H₄³⁺ as an irregular cluster: a two-sided bound from Temple's inequality, with the next level bounded by Sturmians

An electron moves around these fixed nuclei, with positions (x, y, z) in bohr:
  1: charge 1 at (−0.14, 0.41, −0.06)
  2: charge 1 at (0, −0.31, −0.12)
  3: charge 1 at (0.84, −0.01, 0.08)
  4: charge 1 at (−0.7, −0.1, 0.1)
E is the ground-state energy. In atomic units, without the constant repulsion between the nuclei, H = −∇²/2 + V, where V is the sum over the nuclei of −(charge)/(distance from the nucleus). Write Δ for ∇².
A variational calculation with many Gaussians gives E ≈ −3.8244 (computed). It guides the search, but the proof does not rely on it. The task is to bound E from both sides, without a basis set. Proved bounds are rounded outwards at each step, and the window comes from the printed bounds.

Let E₁ be the next level. On these states (H − E)(H − E₁) ≥ 0, as no level lies between. For a trial state with mean ⟨H⟩ < E₁ and variance σ² = ⟨H²⟩ − ⟨H⟩², that gives
  ⟨H⟩ − σ²/(E₁ − ⟨H⟩) ≤ E ≤ ⟨H⟩ (Temple's inequality).
E₁ may be replaced by a proved lower bound that is still above ⟨H⟩, but not by a variational estimate, which is too high. So first bound E₁ from below.

Let T = (k² − ∇²)/2. By the Birman–Schwinger principle, H has as many levels below −k²/2 as −kT⁻¹V has eigenvalues above k. For one nucleus of charge Z, that operator's eigenvalues are Z/n, and its eigenfunctions are the Sturmians of shell n, which are hydrogen-like orbitals that all have the exponent k. Keep the shells n ≤ N on each nucleus, and raise its other eigenvalues to Z/(N + 1). In the inner product ⟨f|T|g⟩, that gives
  −kT⁻¹V ≤ C + F,
where the number C is the sum of Z/(N + 1) over the nuclei, and F is the sum of Z(1/n − 1/(N + 1)) times the projection on each shell that is kept. F has finite rank, so its eigenvalues are those of a small matrix of the Sturmians' overlaps. These are polynomials times exponentials, such as (1 + kR) exp(−kR) for two 1s Sturmians a distance R apart. If C plus F's second largest eigenvalue on these states is at most k, then E₁ ≥ −k²/2. Here are the smallest such k, rounded up, as shells are added:
  N | size of the matrix | C | k | F's two largest eigenvalues | −k²/2, rounded down
  1 | 4 | 2.000 | 2.46 | 1.026, 0.454 | −3.03
  2 | 20 | 1.333 | 2.15 | 1.705, 0.808 | −2.32
  3 | 56 | 1.000 | 2.09 | 2.051, 1.089 | −2.19
At k = 2.09, the condition was verified in interval arithmetic, which proves E₁ ≥ −2.19.

Terms that are alike share a coefficient, and are written as sums:
  Σ is over all the nuclei
  Σ_B is over nucleus 2
  Σ_C is over nucleus 3
  Σ_D is over nucleus 4
  Σ_K is over the pair (1, 2), 0.74 apart
  Σ_L is over the pair (1, 4), 0.77 apart
  Σ_M is over the pair (2, 4), 0.76 apart
  Σ_N is over the pair (2, 3), 0.91 apart
  Σ_O is over the pair (1, 3), 1.1 apart
Inside a sum, a is the electron's distance from the first nucleus and b from the second. So |∇a| = 1 and Δa = 2/a, and c = ∇a·∇b is the cosine of the angle between the directions to the two nuclei. Also r² = x² + y² + z².

Now take ψ = P, with P a combination of Slater-like functions, so that Hψ = VP − ΔP/2. The variance is the mean square of Hψ/ψ − ⟨H⟩, the deviation of the local energy. The tables of regions show where that is large, but do not steer the search. Each round scans a fixed list of functions, with exponents and constants sized from the variational calculation, skipping any that are nearly combinations of those in use. Of the candidates that do not raise ⟨H⟩ too far, it keeps the one that gives the least σ². The others shown are sampled afterwards, favouring a low σ² or ⟨H⟩ but leaving out near-ties with the one kept. These rounds are only computed, and the last state is then treated rigorously.

Using the computed E, draw an exponent at random near 0.9√(−2E), and round it. Start with equal orbitals on all the nuclei, P = Σ(exp(−2.6a)).
Then ⟨H⟩ ≈ −3.67 and σ² ≈ 4.5. Temple's correction is about 4.5/1.5 ≈ 3.0.

Round 1. The variance comes from these regions:
  region | probability | share of σ² | mean deviation there
  within 0.3 of nucleus 1 | 5% | 18% | 1.6
  within 0.3 of nucleus 2 | 6% | 16% | 1.2
  within 0.3 of nucleus 3 | 4% | 32% | 4
  within 0.3 of nucleus 4 | 5% | 23% | 2.3
  in between | 73% | 11% | −0.5
  over 1 from every nucleus | 7% | under 0.5% | −0.38
Some of the candidates have these Laplacians:
  f = exp(−2.6√(0.5 + r²)), Δf = (6.76r²/(0.5 + r²) + 2.6r²/((0.5 + r²)√(0.5 + r²)) − 7.8/√(0.5 + r²)) exp(−2.6√(0.5 + r²)).
  f = Σ_K(exp(−2a − 2b)), Δf = Σ_K((−4/a − 4/b + 8 + 8c) exp(−2a − 2b)).
  f = Σ_N((a + b)² exp(−1.3a − 1.3b)), Δf = Σ_N((4(a + b)/a − 2.6(a + b)²/a + 4(a + b)/b − 2.6(a + b)²/b + 4(1 + c) − 10.4(1 + c)(a + b) + 3.38(1 + c)(a + b)²) exp(−1.3a − 1.3b)).
  f = Σ_K((a + b)² exp(−1.3a − 1.3b)), Δf = Σ_K((4(a + b)/a − 2.6(a + b)²/a + 4(a + b)/b − 2.6(a + b)²/b + 4(1 + c) − 10.4(1 + c)(a + b) + 3.38(1 + c)(a + b)²) exp(−1.3a − 1.3b)).
  f = Σ_K(b exp(−2.6a)), Δf = Σ_K((2/b − 5.2b/a + 6.76b − 5.2c) exp(−2.6a)).
  f = Σ_C(exp(−2.6a)/(0.5 + a)), Δf = Σ_C((−5.2/(a(0.5 + a)) + 6.76/(0.5 + a) − 2/(a(0.5 + a)²) + 5.2/(0.5 + a)² + 2/(0.5 + a)³) exp(−2.6a)).
With the coefficients that minimize σ² for each of the 90 candidates, the results include:
  function | its coefficient | ⟨H⟩ | σ²
  exp(−2.6√(0.5 + r²)) | 11 | −3.811 | 0.156
  Σ_K(exp(−2a − 2b)) | 1.1 | −3.690 | 4.29
  Σ_N((a + b)² exp(−1.3a − 1.3b)) | 1.5 | −3.431 | 1.19
  Σ_K((a + b)² exp(−1.3a − 1.3b)) | 1.4 | −3.472 | 1.23
  Σ_K(b exp(−2.6a)) | 0.40 | −3.672 | 4.32
  Σ_C(exp(−2.6a)/(0.5 + a)) | −0.23 | −3.719 | 3.38
Keep exp(−2.6√(0.5 + r²)). Rounded, P = Σ(exp(−2.6a)) + 11 exp(−2.6√(0.5 + r²)).
Then ⟨H⟩ ≈ −3.811 and σ² ≈ 0.16. Temple's correction is about 0.16/1.6 ≈ 0.10.

Round 2. The variance comes from these regions:
  region | probability | share of σ² | mean deviation there
  within 0.3 of nucleus 1 | 5% | 6% | −0.30
  within 0.3 of nucleus 2 | 6% | 9% | −0.3
  within 0.3 of nucleus 3 | 2% | 36% | 0.7
  within 0.3 of nucleus 4 | 3% | 14% | −0.3
  in between | 75% | 35% | 0.03
  over 1 from every nucleus | 9% | under 0.5% | 0.03
Some of the candidates have these Laplacians:
  f = Σ_M(exp(−1.3a − 1.3b)), Δf = Σ_M((−2.6/a − 2.6/b + 3.38(1 + c)) exp(−1.3a − 1.3b)).
  f = Σ_L(exp(−1.3a − 1.3b)), Δf = Σ_L((−2.6/a − 2.6/b + 3.38(1 + c)) exp(−1.3a − 1.3b)).
  f = Σ_C(a exp(−10a)), Δf = Σ_C((2/a − 40 + 100a) exp(−10a)).
  f = Σ_K(exp(−2.6a)/(0.5 + b)), Δf = Σ_K((−5.2/(a(0.5 + b)) + 6.76/(0.5 + b) − 2/(b(0.5 + b)²) + 5.2c/(0.5 + b)² + 2/(0.5 + b)³) exp(−2.6a)).
  f = Σ_L((a − b)² exp(−1.3a − 1.3b)), Δf = Σ_L((4(a − b)/a − 2.6(a − b)²/a − 4(a − b)/b − 2.6(a − b)²/b + 4(1 − c) + 3.38(1 + c)(a − b)²) exp(−1.3a − 1.3b)).
  f = x² exp(−2.6√(0.5 + r²))/(0.5 + r²), Δf = (2/(0.5 + r²) − 18.2x²/((0.5 + r²)√(0.5 + r²)) − 14x²/(0.5 + r²)² + 6.76r²x²/(0.5 + r²)² + 13r²x²/((0.5 + r²)²√(0.5 + r²)) + 8r²x²/(0.5 + r²)³) exp(−2.6√(0.5 + r²)).
  f = Σ_O((b² − a²) exp(−4b)), Δf = Σ_O((8a²/b − 24b − 16a² + 16ac + 16b²) exp(−4b)).
With the coefficients that minimize σ² for each of the 89 candidates, the results include:
  function | its coefficient | ⟨H⟩ | σ²
  Σ_M(exp(−1.3a − 1.3b)) | 1.3 | −3.817 | 0.122
  Σ_L(exp(−1.3a − 1.3b)) | 1.2 | −3.818 | 0.126
  Σ_C(a exp(−10a)) | 0.63 | −3.811 | 0.148
  Σ_K(exp(−2.6a)/(0.5 + b)) | 0.31 | −3.811 | 0.139
  Σ_L((a − b)² exp(−1.3a − 1.3b)) | −0.20 | −3.811 | 0.153
  x² exp(−2.6√(0.5 + r²))/(0.5 + r²) | 3.5 | −3.810 | 0.121
  Σ_O((b² − a²) exp(−4b)) | 0.23 | −3.815 | 0.0969
Keep Σ_O((b² − a²) exp(−4b)). Rounded, P = Σ(exp(−2.6a)) + 10 exp(−2.6√(0.5 + r²)) + 0.2 Σ_O((b² − a²) exp(−4b)).
Then ⟨H⟩ ≈ −3.815 and σ² ≈ 0.098. Temple's correction is about 0.098/1.6 ≈ 0.061.

Round 3. The variance comes from these regions:
  region | probability | share of σ² | mean deviation there
  within 0.3 of nucleus 1 | 5% | 6% | −0.22
  within 0.3 of nucleus 2 | 6% | 9% | −0.21
  within 0.3 of nucleus 3 | 2% | 3% | 0.12
  within 0.3 of nucleus 4 | 3% | 30% | −0.1
  in between | 75% | 52% | 0.03
  over 1 from every nucleus | 9% | under 0.5% | 0.04
Some of the candidates have these Laplacians:
  f = Σ_N(b² exp(−2.6a)), Δf = Σ_N((6 − 5.2b²/a + 6.76b² − 10.4bc) exp(−2.6a)).
  f = Σ_L((a² − b²) exp(−10a)), Δf = Σ_L((−60a + 20b²/a + 100a² − 100b² + 40bc) exp(−10a)).
  f = Σ_D(a exp(−4a)), Δf = Σ_D((2/a − 16 + 16a) exp(−4a)).
  f = x exp(−4√(0.5 + r²)), Δf = (16r²x/(0.5 + r²) + 4r²x/((0.5 + r²)√(0.5 + r²)) − 20x/√(0.5 + r²)) exp(−4√(0.5 + r²)).
  f = Σ_M((b² − a²) exp(−10b)), Δf = Σ_M((20a²/b − 60b − 100a² + 40ac + 100b²) exp(−10b)).
  f = Σ_M(exp(−5a − 5b)), Δf = Σ_M((−10/a − 10/b + 50 + 50c) exp(−5a − 5b)).
With the coefficients that minimize σ² for each of the 88 candidates, the results include:
  function | its coefficient | ⟨H⟩ | σ²
  Σ_N(b² exp(−2.6a)) | 0.21 | −3.816 | 0.0812
  Σ_L((a² − b²) exp(−10a)) | no gain (meaning under about 1%)
  Σ_D(a exp(−4a)) | 0.80 | −3.819 | 0.0596
  x exp(−4√(0.5 + r²)) | −9.4 | −3.821 | 0.0631
  Σ_M((b² − a²) exp(−10b)) | 0.17 | −3.816 | 0.0646
  Σ_M(exp(−5a − 5b)) | no gain
  Σ_N((a + b)² exp(−1.3a − 1.3b)) | no gain
Keep Σ_D(a exp(−4a)). Rounded, P = Σ(exp(−2.6a)) + 9 exp(−2.6√(0.5 + r²)) + 0.26 Σ_O((b² − a²) exp(−4b)) + 0.8 Σ_D(a exp(−4a)).
Then ⟨H⟩ ≈ −3.818 and σ² ≈ 0.061. Temple's correction is about 0.061/1.6 ≈ 0.038.

Round 4. The variance comes from these regions:
  region | probability | share of σ² | mean deviation there
  within 0.3 of nucleus 1 | 5% | 10% | −0.19
  within 0.3 of nucleus 2 | 6% | 9% | −0.19
  within 0.3 of nucleus 3 | 2% | 3% | 0.02
  within 0.3 of nucleus 4 | 3% | 15% | −0.1
  in between | 75% | 62% | 0.03
  over 1 from every nucleus | 9% | 1% | 0.01
Some of the candidates have these Laplacians:
  f = Σ_N(b exp(−2.6a)), Δf = Σ_N((2/b − 5.2b/a + 6.76b − 5.2c) exp(−2.6a)).
  f = x exp(−2.6√(0.5 + r²))/(0.5 + r²), Δf = (−13x/((0.5 + r²)√(0.5 + r²)) − 10x/(0.5 + r²)² + 6.76r²x/(0.5 + r²)² + 13r²x/((0.5 + r²)²√(0.5 + r²)) + 8r²x/(0.5 + r²)³) exp(−2.6√(0.5 + r²)).
  f = Σ_L(exp(−2.6a − 1.3b)), Δf = Σ_L((−5.2/a − 2.6/b + 1.69(5 + 4c)) exp(−2.6a − 1.3b)).
  f = Σ_D(a² exp(−2.6a)), Δf = Σ_D((6 − 15.6a + 6.76a²) exp(−2.6a)).
With the coefficients that minimize σ² for each of the 87 candidates, the results include:
  function | its coefficient | ⟨H⟩ | σ²
  Σ_K(b exp(−2.6a)) | −0.057 | −3.819 | 0.0588
  Σ_N(b exp(−2.6a)) | 0.10 | −3.819 | 0.0563
  x exp(−2.6√(0.5 + r²))/(0.5 + r²) | −1.3 | −3.821 | 0.0408
  Σ_L(exp(−2.6a − 1.3b)) | 0.22 | −3.819 | 0.0570
  Σ_D(a² exp(−2.6a)) | no gain
  Σ_M(exp(−1.3a − 1.3b)) | 0.66 | −3.820 | 0.0469
Keep x exp(−2.6√(0.5 + r²))/(0.5 + r²). Rounded, P = Σ(exp(−2.6a)) + 9 exp(−2.6√(0.5 + r²)) + 0.28 Σ_O((b² − a²) exp(−4b)) + 0.7 Σ_D(a exp(−4a)) − 1.3x exp(−2.6√(0.5 + r²))/(0.5 + r²).
Then ⟨H⟩ ≈ −3.821 and σ² ≈ 0.042. Temple's correction is about 0.042/1.6 ≈ 0.026.

Round 5. The variance comes from these regions:
  region | probability | share of σ² | mean deviation there
  within 0.3 of nucleus 1 | 5% | 9% | −0.11
  within 0.3 of nucleus 2 | 6% | 10% | −0.18
  within 0.3 of nucleus 3 | 1% | 6% | −0.02
  within 0.3 of nucleus 4 | 4% | 16% | −0.04
  in between | 75% | 58% | 0.02
  over 1 from every nucleus | 9% | 1% | 0.02
Some of the candidates have these Laplacians:
  f = z exp(−4√(2 + r²)), Δf = (16r²z/(2 + r²) + 4r²z/((2 + r²)√(2 + r²)) − 20z/√(2 + r²)) exp(−4√(2 + r²)).
  f = z² exp(−4√(0.5 + r²)), Δf = (2 + 16r²z²/(0.5 + r²) + 4r²z²/((0.5 + r²)√(0.5 + r²)) − 28z²/√(0.5 + r²)) exp(−4√(0.5 + r²)).
  f = Σ_B(a exp(−2.6a)), Δf = Σ_B((2/a − 10.4 + 6.76a) exp(−2.6a)).
  f = Σ_L(ab exp(−2a − 2b)), Δf = Σ_L((2a/b + 2b/a − 8a − 8b + 2c + 8ab − 4ac − 4bc + 8abc) exp(−2a − 2b)).
  f = Σ_O((a + b)² exp(−1.3a − 1.3b)), Δf = Σ_O((4(a + b)/a − 2.6(a + b)²/a + 4(a + b)/b − 2.6(a + b)²/b + 4(1 + c) − 10.4(1 + c)(a + b) + 3.38(1 + c)(a + b)²) exp(−1.3a − 1.3b)).
With the coefficients that minimize σ² for each of the 86 candidates, the results include:
  function | its coefficient | ⟨H⟩ | σ²
  z exp(−4√(2 + r²)) | −28 | −3.8223 | 0.0382
  z² exp(−4√(0.5 + r²)) | −3.9 | −3.8218 | 0.0368
  x² exp(−2.6√(0.5 + r²))/(0.5 + r²) | 1.6 | −3.8215 | 0.0323
  Σ_B(a exp(−2.6a)) | no gain
  Σ_M((b² − a²) exp(−10b)) | 0.064 | −3.8216 | 0.0401
  Σ_L(ab exp(−2a − 2b)) | 0.61 | −3.8215 | 0.0400
  Σ_O((a + b)² exp(−1.3a − 1.3b)) | no gain
Keep x² exp(−2.6√(0.5 + r²))/(0.5 + r²). Rounded, P = Σ(exp(−2.6a)) + 9 exp(−2.6√(0.5 + r²)) + 0.26 Σ_O((b² − a²) exp(−4b)) + 0.5 Σ_D(a exp(−4a)) − 1.5x exp(−2.6√(0.5 + r²))/(0.5 + r²) + 2x² exp(−2.6√(0.5 + r²))/(0.5 + r²).
Then ⟨H⟩ ≈ −3.821 and σ² ≈ 0.033. Temple's correction is about 0.033/1.6 ≈ 0.021.
One more round still finds a gain, but only five rounds were planned, so stop here.

For the last state kept, integration with interval arithmetic on boxes, with separate bounds at the nuclei and far away, gives −3.8220 ≤ ⟨H⟩ ≤ −3.8205 and σ² ≤ 0.0330. Temple's correction is at most 0.0330/1.63 ≤ 0.0203, which proves −3.8423 ≤ E ≤ −3.8205, a window of 0.022.